Zero-point energy of singlet GeBr₂ with the exact kinetic energy

In singlet GeBr₂, let ρ₁ and ρ₂ be the vectors from the central Ge to the two Br atoms, in units of 2.37 Å, and θ the angle between them. Put uᵢ = 1/|ρᵢ|, zᵢ = 1 − uᵢ and d = cos θ + 0.21. With the commonest isotopes and the centre of mass removed, in cm⁻¹,

H = −0.03803(∇₁² + ∇₂²) − (0.2015∇₁ + 0.2015∇₂)² + V₁ + V₂ + 0.03803(u₁² + u₂²)(263000d² + 112000d³) + W,
Vᵢ = 236000zᵢ² − 311000zᵢ³ + 10000000zᵢ⁶,
W = 57000z₁z₂ − 2300(z₁u₁d + z₂u₂d).

The potential was fitted to B3LYP/def2-TZVPP gradients near equilibrium, except for the sixth powers, which were added to keep each Vᵢ above most of its quadratic term. The rounded numbers define H. Bound the lowest of its levels E₀ ≤ E₁ ≤ … with zero angular momentum and no exchange symmetry imposed. All claims are about this model, not about experiment.

Bounds, including any figure marked "at least", are rounded outwards (lower ones down, upper ones up), and the coefficients of inequalities in the safe direction. Gaps and percentages come from the printed bounds.

Three steps lead to a solvable operator below H. The term with the sum of gradients is the central Ge atom's kinetic energy, which is nonnegative and is dropped. By Sturm's theorem Vᵢ ≥ 189000zᵢ². And completing squares, 57000z₁z₂ ≥ −28500(z₁² + z₂²) and −2300zᵢuᵢd ≥ −2320zᵢ² − 15000·0.03803uᵢ²d².

At zero angular momentum ψ depends only on the lengths ρᵢ and on c = cos θ, and on ρ₁ρ₂ψ each −∇ᵢ² acts as −∂²/∂ρᵢ² + uᵢ²L², with L² = −∂_c(1 − c²)∂_c. What is left therefore separates, since both bonds see the same angular operator L² + 248000d² + 112000d³. Its lowest levels λ are at least 485.94, 1457.57 and 2427.02, as found in Legendre polynomials with the potential among high degrees replaced by its minimum.

Each bond is then a Kratzer problem k(−∂²/∂ρ² + λu²) + Dz², with levels D(1 − g/n²) for g = D/k and n = v + ½ + √(g + λ + ¼), v = 0, 1, …. For Ge–Br, k = 0.03803 and D = 189000 − 28500 − 2320 = 158180, so g ≈ 4159350 and the lowest has n − √g ≈ 0.619193 and an energy of at least 96. Adding the two bonds' energies at the same λ, for quanta (v₁, v₂, angular), gives E₀ ≥ 192 from (0, 0, 0), E₁ ≥ 265.82 from (0, 0, 1), E₂ ≥ 339.42 from (0, 0, 2) and E₃ ≥ 346.87 from (0, 1, 0) (800 ms).

That bound on E₀ is 129.7 under the best upper bound below, or 40% of E₀. In the best trial state below (uncertified), the central atom's kinetic energy accounts for 77.0 of it, the lowered stretching curves for 26.8 and the cross terms for 17.0; the other 8.9 is gained by relaxing the state.

Temple's inequality needs a bound on E₁ above E₀ ≈ 321.7, and 265.82 is below it. Call the separable operator H₀. The levels of H₀ + t(H − H₀) rise with t, so a lower bound at one t holds at all larger t, and for H. If at some t a level's Ritz value is under the known bound on the next, Lehmann's method bounds that level and all lower ones from below. Starting from the separable state (0, 0, 3), with 520 functions (31 s):

t | known | Ritz value of the level beneath, at this t | new bounds
0.24 | E₅ ≥ 412.84 | 409.2 | E₄ ≥ 409.2, E₃ ≥ 409.1
0.3 | E₃ ≥ 409.1 | 402.6 | E₂ ≥ 402.6
0.84 | E₂ ≥ 402.6 | 397.0 | E₁ ≥ 397

Now take ρ₁^1733.2 exp(−1732ρ₁) ρ₂^1733.2 exp(−1732ρ₂) (1 − cos θ)^200(1 + cos θ)^131 times a polynomial in ρ₁, ρ₂ and cos θ. All integrals are rational multiples of its norm (4.4 s). The Ritz energy ε is an upper bound, and with E₁ ≥ 397 and the variance σ², Temple's lower bound is ε − σ²/(397 − ε), provided that the denominator is positive.

degree | functions | ε | σ² | Temple's bound | gap/E₀
0 | 1 | 329.9 | 3023 | 284.8 | 14%
2 | 10 | 322.2 | 312.8 | 317.9 | 1.3%
4 | 35 | 321.70 | 25.78 | 321.35 | 0.11%
6 | 84 | 321.669 | 1.686 | 321.646 | 0.0072%
8 | 165 | 321.6674 | 0.09659 | 321.6660 | 0.00044%
10 | 286 | 321.667315 | 0.005223 | 321.667245 | 2.2×10⁻⁵%

So 321.667245 ≤ E₀ ≤ 321.667315 for singlet GeBr₂. The harmonic frequencies of this H are 278.032, 268.964 and 97.412, and half their sum, 322.204, is too high by at least 0.53. The best state has ⟨zᵢ⟩ = 0.00112 and ⟨d⟩ = −0.00067, uncertified.

Gaps and ratios use the printed bounds unless stated. Intermediate decimals and uncertified values are each rounded from full precision, but the half sum and the gain from relaxing use the printed ones. The final lower bound is the row of degree 10.